Density-matrix bounds for trisulfane (HSSSH) as it twists about S1–S2, (6e, 6o)

The model geometry is C2, with these bond lengths in Å: S1–S2, S2–S3 2.07; S1–H1, S3–H2 1.35. Angles: S3–S2–S1 107°, H1–S1–S2 98°. Dihedral: S3–S2–S1–H1 86°. From there the two halves turn rigidly about S1–S2, until the dihedral H1–S1–S2–S3 is θ = 0°, 30°, 60°, 90°, 120°, 150° and 180°. At each point H is the Coulomb Hamiltonian of 6 electrons in the 6 natural orbitals of a singlet CASSCF/cc-pVDZ solution, with 22 inner orbitals kept full. This finite model is defined by its integrals in double precision, and its lower bounds say nothing about the continuum.

Orbitals at 90° (main atomic weights):
1: σ(S1–H1); S1 3p 56%, H1 1s 38%
2: σ(S2–S3); S3 3p 44%, S2 3p 41%
3: σ(S1–S2); S2 3p 48%, S1 3p 37%
4: σ*(S–S); S2 3p 33%, S1 3p 24%, S3 3p 22%
5: σ*(S–S); S2 3p 46%, S3 3p 22%
6: σ*(S1–H1); H1 1s 51%, S1 3p 39%

E(θ) is H's lowest singlet eigenvalue, in millihartree (mEh) from −1193.756 hartree. The correlation energy will mean its depth below the restricted Hartree–Fock solution of H that is reached from Φ, the closed-shell determinant of these orbitals with most weight in that state. How do the lower bounds hold up along this path, and do MP2 or coupled cluster fall below them?

Energy bounds are rounded outwards (lower ones down, upper ones up), and MP2, CCSD and CCSD(T) energies towards E. The bounds' gaps, and the percentages that follow, come from the printed numbers.

⟨H⟩ is linear in the one- and two-electron density matrices (the moments), so its minimum under conditions that every state obeys is a lower bound, here certified in interval arithmetic. The minimizing moments are called the optimum. With annihilators a, occupations n = a†a and their total N, ⟨B†B⟩ ≥ 0 for any linear combination B of monomials aa (D), a†a† (Q) or a†a (G). For aaa (T1) or a†aa (T2), the three-electron terms cancel in ⟨B†B + BB†⟩ ≥ 0. The moments are spin-invariant, and obey the sum rules ⟨X(N − 6)⟩ = ⟨XS_z⟩ = 0 for X = 1 or a†a.

Full CI gives the trial state Ψ, which is numerically exact, so the gaps below are the lower bounds' own slack.
θ | natural occupations | weight of Φ | correlation energy | E ≤
0° | 1.98 1.97 1.97 0.03 0.03 0.02 | 0.96 | 48.4 | −34.559
30° | 1.98 1.97 1.97 0.03 0.03 0.02 | 0.96 | 48.3 | −39.126
60° | 1.98 1.97 1.97 0.03 0.03 0.02 | 0.96 | 48.0 | −45.481
90° | 1.98 1.97 1.97 0.03 0.03 0.02 | 0.96 | 47.9 | −47.394
120° | 1.98 1.97 1.97 0.03 0.03 0.02 | 0.96 | 47.9 | −43.687
150° | 1.98 1.97 1.97 0.03 0.03 0.02 | 0.96 | 48.1 | −37.748
180° | 1.98 1.97 1.97 0.03 0.03 0.02 | 0.96 | 48.2 | −35.035

Lower bounds, with each gap as a share of the correlation energy:
θ | DQ | DQG | DQG+T1 | DQG+T1+T2
0° | −116.5 (169%) | −37.19 (5.4%) | −34.942 (0.79%) | −34.604 (0.093%)
30° | −118.5 (164%) | −41.50 (4.9%) | −39.461 (0.69%) | −39.168 (0.087%)
60° | −120.2 (156%) | −47.455 (4.1%) | −45.745 (0.55%) | −45.517 (0.075%)
90° | −118.3 (148%) | −49.199 (3.8%) | −47.625 (0.48%) | −47.424 (0.063%)
120° | −112.0 (143%) | −45.684 (4.2%) | −43.943 (0.53%) | −43.717 (0.063%)
150° | −105.1 (140%) | −40.28 (5.3%) | −38.082 (0.69%) | −37.784 (0.075%)
180° | −103.3 (142%) | −37.91 (6.0%) | −35.420 (0.80%) | −35.075 (0.083%)
mean seconds | 0.1 | 0.3 | 0.5 | 2.6

Next is the DQG optimum, uncertified. An eigenvalue is the least value of a condition's mean square over B with coefficients of norm 1 (– if above −10⁻⁵).
θ | DQG gap | largest difference from Ψ's occupations | T1 eigenvalue | T2 eigenvalue | gap closed by T1
0° | 2.631 | 0.0029 | −0.0036 | −0.0056 | 85%
30° | 2.374 | 0.0031 | −0.0034 | −0.0052 | 86%
60° | 1.974 | 0.0027 | −0.0029 | −0.0045 | 87%
90° | 1.805 | 0.0024 | −0.0024 | −0.0037 | 87%
120° | 1.997 | 0.0030 | −0.0031 | −0.0072 | 87%
150° | 2.532 | 0.0036 | −0.0038 | −0.0065 | 87%
180° | 2.875 | 0.0040 | −0.0040 | −0.0061 | 87%

At 0°, Ψ has the leading weights |222000⟩ 0.959, |220200⟩ 0.0069, |211110⟩ 0.0056 (digits are occupations of that point's natural orbitals, in order). The DQG optimum violates T1, for example on orbitals 1 [σ(S1–H1)], 3 [σ(S2–S3)], 4 [σ*(S–S)] and 6 [σ*(S1–H1)]. Take B₁ = a₆↑a₃↑a₁↑ and B₂ = a₄↑a₃↑a₁↑ (braces are anticommutators).
rounded mean of | Ψ | DQG
{B₁†, B₁} = n₁↑n₃↑n₆↑ + (1−n₁↑)(1−n₃↑)(1−n₆↑) = 1 − n₁↑ − n₃↑ − n₆↑ + n₁↑n₃↑ + n₁↑n₆↑ + n₃↑n₆↑ | 0.0025 | 0.0017
{B₂†, B₂} = n₁↑n₃↑n₄↑ + (1−n₁↑)(1−n₃↑)(1−n₄↑) | 0.0046 | 0.0014
{B₁†, B₂} = [n₁↑n₃↑ − (1−n₁↑)(1−n₃↑)]a†₆↑a₄↑ = −(1 − n₁↑ − n₃↑)a†₆↑a₄↑ | −0.0019 | −0.0028
In the last column the cross term's size exceeds the Cauchy–Schwarz limit √(0.0017×0.0014) = 0.0015. For B = B₁ + B₂, ⟨B†B + BB†⟩ = 0.0017 + 0.0014 − 2×0.0028 = −0.0025, against 0.0033 in Ψ. Alone, this 2×2 block, the better of two tried, gives E ≥ −37.16, closing 1.1% of the gap.

At 90°, Ψ has the leading weights |222000⟩ 0.960, |022002⟩ 0.0081, |211110⟩ 0.0071. The DQG optimum violates T2, for example on orbitals 2 [σ(S2–S3)], 3 [σ(S1–S2)] and 4, 5 [σ*(S–S)]. Take B₁ = a†₃↓a₄↓a₂↑ and B₂ = a†₂↓a₅↓a₂↑.
rounded mean of | Ψ | DQG
{B₁†, B₁} = n₂↑(1−n₃↓)n₄↓ + (1−n₂↑)n₃↓(1−n₄↓) = n₃↓ − n₂↑n₃↓ + n₂↑n₄↓ − n₃↓n₄↓ | 0.0143 | 0.0147
{B₂†, B₂} = n₂↑(1−n₂↓)n₅↓ + (1−n₂↑)n₂↓(1−n₅↓) | 0.0059 | 0.0036
{B₁†, B₂} = −[n₂↑ + (1−n₂↑)]a†₂↓a†₄↓a₅↓a₃↓ = −a†₂↓a†₄↓a₅↓a₃↓ | 0.0079 | 0.0085
In the last column the cross term's size exceeds the Cauchy–Schwarz limit √(0.0147×0.0036) = 0.0073. For B = B₁ − 2B₂, ⟨B†B + BB†⟩ = 0.0147 + 4×0.0036 − 4×0.0085 = −0.0049, against 0.0063 in Ψ. Alone, this 2×2 block gives E ≥ −49.175, closing 1.3% of the gap.

That optimum also violates T1, for example on orbitals 2 [σ(S2–S3)] and 4, 5 [σ*(S–S)]. Take B₁ = a₄↓a₄↑a₂↑ and B₂ = a₅↓a₅↑a₂↑.
rounded mean of | Ψ | DQG
{B₁†, B₁} = n₂↑n₄↑n₄↓ + (1−n₂↑)(1−n₄↑)(1−n₄↓) = 1 − n₂↑ − n₄↑ − n₄↓ + n₂↑n₄↑ + n₂↑n₄↓ + n₄↑n₄↓ | 0.0119 | 0.0136
{B₂†, B₂} = n₂↑n₅↑n₅↓ + (1−n₂↑)(1−n₅↑)(1−n₅↓) | 0.0045 | 0.0026
{B₁†, B₂} = [n₂↑ + (1−n₂↑)]a†₄↑a†₄↓a₅↓a₅↑ = a†₄↑a†₄↓a₅↓a₅↑ | 0.0061 | 0.0068
In the last column the cross term's size exceeds the Cauchy–Schwarz limit √(0.0136×0.0026) = 0.0059. For B = B₁ − 2B₂, ⟨B†B + BB†⟩ = 0.0136 + 4×0.0026 − 4×0.0068 = −0.0032, against 0.0055 in Ψ. Alone, this 2×2 block gives E ≥ −49.192, closing 0.4% of the gap.

At 180°, where the DQG gap is largest in mEh, Ψ has the leading weights |222000⟩ 0.959, |220200⟩ 0.0071, |022002⟩ 0.0069. The DQG optimum violates T1, for example on orbitals 1 [σ(S1–H1)], 2 [σ(S1–S2)], 4 [σ*(S–S)] and 6 [σ*(S1–H1)]. Take B₁ = a₄↑a₁↓a₁↑, B₂ = a₆↑a₂↓a₂↑ and B₃ = a₆↑a₁↓a₁↑, with {B₁†, B₂} = 0.
rounded mean of | Ψ | DQG
{B₁†, B₁} = n₁↑n₁↓n₄↑ + (1−n₁↑)(1−n₁↓)(1−n₄↑) = 1 − n₁↑ − n₁↓ − n₄↑ + n₁↑n₁↓ + n₁↑n₄↑ + n₁↓n₄↑ | 0.0231 | 0.0216
{B₂†, B₂} = n₂↑n₂↓n₆↑ + (1−n₂↑)(1−n₂↓)(1−n₆↑) | 0.0174 | 0.0158
{B₃†, B₃} = n₁↑n₁↓n₆↑ + (1−n₁↑)(1−n₁↓)(1−n₆↑) | 0.0016 | 0.0017
{B₁†, B₃} = [n₁↑n₁↓ − (1−n₁↑)(1−n₁↓)]a†₄↑a₆↑ = −(1 − n₁↑ − n₁↓)a†₄↑a₆↑ | −0.0048 | −0.0052
{B₂†, B₃} = [n₆↑ + (1−n₆↑)]a†₂↑a†₂↓a₁↓a₁↑ = a†₂↑a†₂↓a₁↓a₁↑ | 0.0025 | 0.0052
For B = B₁ − B₂ + 3B₃, the last column gives ⟨B†B + BB†⟩ = 0.0216 + 0.0158 + 9×0.0017 − 6×0.0052 − 6×0.0052 = −0.0097, against 0.0111 in Ψ. Alone, this 3×3 block gives E ≥ −37.85, closing 2.1% of the gap.

That optimum also violates T2, for example on orbitals 2 [σ(S1–S2)], 3 [σ(S2–S3)] and 4, 5 [σ*(S–S)]. Take B₁ = a†₂↓a₅↓a₃↑ and B₂ = a†₃↓a₄↓a₃↑.
rounded mean of | Ψ | DQG
{B₁†, B₁} = (1−n₂↓)n₃↑n₅↓ + n₂↓(1−n₃↑)(1−n₅↓) = n₂↓ − n₂↓n₃↑ − n₂↓n₅↓ + n₃↑n₅↓ | 0.0158 | 0.0156
{B₂†, B₂} = n₃↑(1−n₃↓)n₄↓ + (1−n₃↑)n₃↓(1−n₄↓) | 0.0054 | 0.0027
{B₁†, B₂} = −[n₃↑ + (1−n₃↑)]a†₃↓a†₅↓a₄↓a₂↓ = −a†₃↓a†₅↓a₄↓a₂↓ | 0.0077 | 0.0081
In the last column the cross term's size exceeds the Cauchy–Schwarz limit √(0.0156×0.0027) = 0.0065. For B = B₁ − 2B₂, ⟨B†B + BB†⟩ = 0.0156 + 4×0.0027 − 4×0.0081 = −0.0060, against 0.0066 in Ψ. Alone, this 2×2 block gives E ≥ −37.89, closing 0.7% of the gap.

MP2, CCSD (iterated from the CISD amplitudes) and CCSD(T) are floating-point values for the same H, on the restricted Hartree–Fock solution that Φ relaxes to.
θ | HOMO–LUMO gap (hartree) | MP2 | CCSD | CCSD(T)
0° | 0.75 | −18.2 | −34.468 | −34.514
30° | 0.76 | −22.8 | −39.044 | −39.084
60° | 0.77 | −29.2 | −45.413 | −45.444
90° | 0.77 | −31.2 | −47.334 | −47.359
120° | 0.77 | −27.4 | −43.625 | −43.651
150° | 0.76 | −21.3 | −37.674 | −37.708
180° | 0.76 | −18.6 | −34.952 | −34.992
All the values shown lie above the upper bounds, and so above E.

One point's lower bound and another's upper bound enclose E(0°) − E(90°), which the trial energies put at 12.835.
conditions | at least | at most | width over that
DQG | −37.19 − (−47.394) = 10.204 | −34.559 − (−49.199) = 14.64 | 35%
DQG+T1 | −34.942 − (−47.394) = 12.452 | −34.559 − (−47.625) = 13.066 | 4.8%
DQG+T1+T2 | −34.604 − (−47.394) = 12.79 | −34.559 − (−47.424) = 12.865 | 0.58%
DQG+T1 proves that 90° is the lowest of these points in this orbital space, whereas DQG cannot rule out 60°.